Temple and Schur bounds for Ni₂Cr₂ as a triangle with a dangling site

Sites 1, 2 are Ni²⁺ (s = 1); sites 3, 4 are Cr³⁺ (s = 3/2). H = Σ J Sᵢ·Sⱼ over 4 bonds (model values, cm⁻¹):
J = 12 on 1–2
J = −5 on 1–3
J = 4 on 3–4
J = −4 on 2–3
Bound E(S), the lowest energy of total spin S, and find the ground state's spin.

Bounds are rounded outwards (lower ones down, upper ones up), and the terms of Schur's sum are rounded up. Errors and differences come from the printed numbers.

With S(…) summing spins, H is H₀ = 12 S₁·S₂ − 5 S(1,2)·S₃ plus V = S₂·S₃ + 4 S₃·S₄. If S(1,2) and S(1,2,3) have spins a and b, H₀ has Kambe's levels ε = 8.5 a(a+1) − 2.5 b(b+1) − 14.625. Piece by piece,
  S₃·S(2,4) ≥ −(3/2)×(5/2 + 1) = −5.25
  3 S₃·S₄ ≥ −3×(3/2)×(3/2 + 1) = −11.25
Pairs in several pieces get their full J: 3 + 1 = 4 on 3–4. So V ≥ −5.25 − 11.25 = −16.5.

By Weyl, a sector's nth level is at least its nth ε − 16.5; ρ is this bound for n = 2. Its first Kambe state has ⟨H⟩ = η ≥ E, where each bond of V adds J × projection factors × the dot product of the groups it joins. V's squared elements w to other states follow from 6j symbols, and only nonzero ones are listed. Temple gives E ≥ η − Σw/(ρ − η) if η < ρ. The Schur complement gives E ≥ L if L < ρ and Σ w/(ε − 16.5 − L) ≤ η − L.

S = 0, 3 multiplets: (a, b) = (0, 3/2) at ε = −24, (1, 3/2) at −7, (2, 3/2) at 27.
  η = −24 + 0 + 4×(−15/4) = −39, and ρ = −23.5.
  To (1, 3/2) at −7: w = 5/2 = 2.5
  Temple: E ≥ −39 − 2.5/15.5 ≥ −39.162.
  Schur: L = −39.16 works, as 2.5/15.66 ≤ 0.1597 ≤ 0.16.

S = 1, 7 multiplets: (a, b) = (0, 3/2) at ε = −24, (1, 5/2) at −19.5, (1, 3/2) at −7, (1, 1/2) at 0.5, …
  η = −24 + 0 + 4×(−11/4) = −35, and ρ = −36.
  To (1, 3/2) at −7: w = 5/2 = 2.5
  Temple fails, as η ≥ ρ.
  Schur: L = −36.001 works, as 2.5/12.501 ≤ 0.2 ≤ 1.001. Only L < ρ stops L from rising, although V doesn't couple the first state to the second.

S = 2, 8 multiplets: (a, b) = (0, 3/2) at ε = −24, (1, 5/2) at −19.5, (1, 3/2) at −7, (2, 7/2) at −3, …
  η = −24 + 0 + 4×(−3/4) = −27, and ρ = −36.
  To (1, 3/2) at −7: w = 5/2 = 2.5
  Temple fails, as η ≥ ρ.
  Schur: L = −36.001 works, as 2.5/12.501 ≤ 0.2 ≤ 9.001. Only L < ρ stops L from rising, although V doesn't couple the first state to the second.

S = 3, 6 multiplets: (a, b) = (0, 3/2) at ε = −24, (1, 5/2) at −19.5, (1, 3/2) at −7, (2, 7/2) at −3, …
  η = −24 + 0 + 4×(9/4) = −15, and ρ = −36.
  To (1, 3/2) at −7: w = 5/2 = 2.5
  Temple fails, as η ≥ ρ.
  Schur: L = −36.001 works, as 2.5/12.501 ≤ 0.2 ≤ 21.001. Only L < ρ stops L from rising, although V doesn't couple the first state to the second.

Diagonalization certifies −39.121330 ≤ E(0) ≤ −39.121329. Errors from that upper end, relative to η − E ≈ −39 + 39.121329 = 0.121329, with Schur and Ritz keeping the lowest Kambe states exactly:
  Weyl: ≥ −40.5 (1136%)
  Temple: ≥ −39.162 (34%)
  1 state: ≥ −39.16 (32%), ≤ −39 (100%)
  2 states: ≥ −39.121353 (0.020%), ≤ −39.121234 (0.078%)
Second-order perturbation theory, −39 − 2.5/17 ≈ −39.147, is too low by 21% of η − E.

For other spins Weyl gives E(4) ≥ −36 from (1, 5/2), E(5) ≥ −19.5 from (2, 7/2). So S = 0 is lowest, by between −36.001 + 39.121329 = 3.120329 and −35 + 39.12133 = 4.12133 cm⁻¹.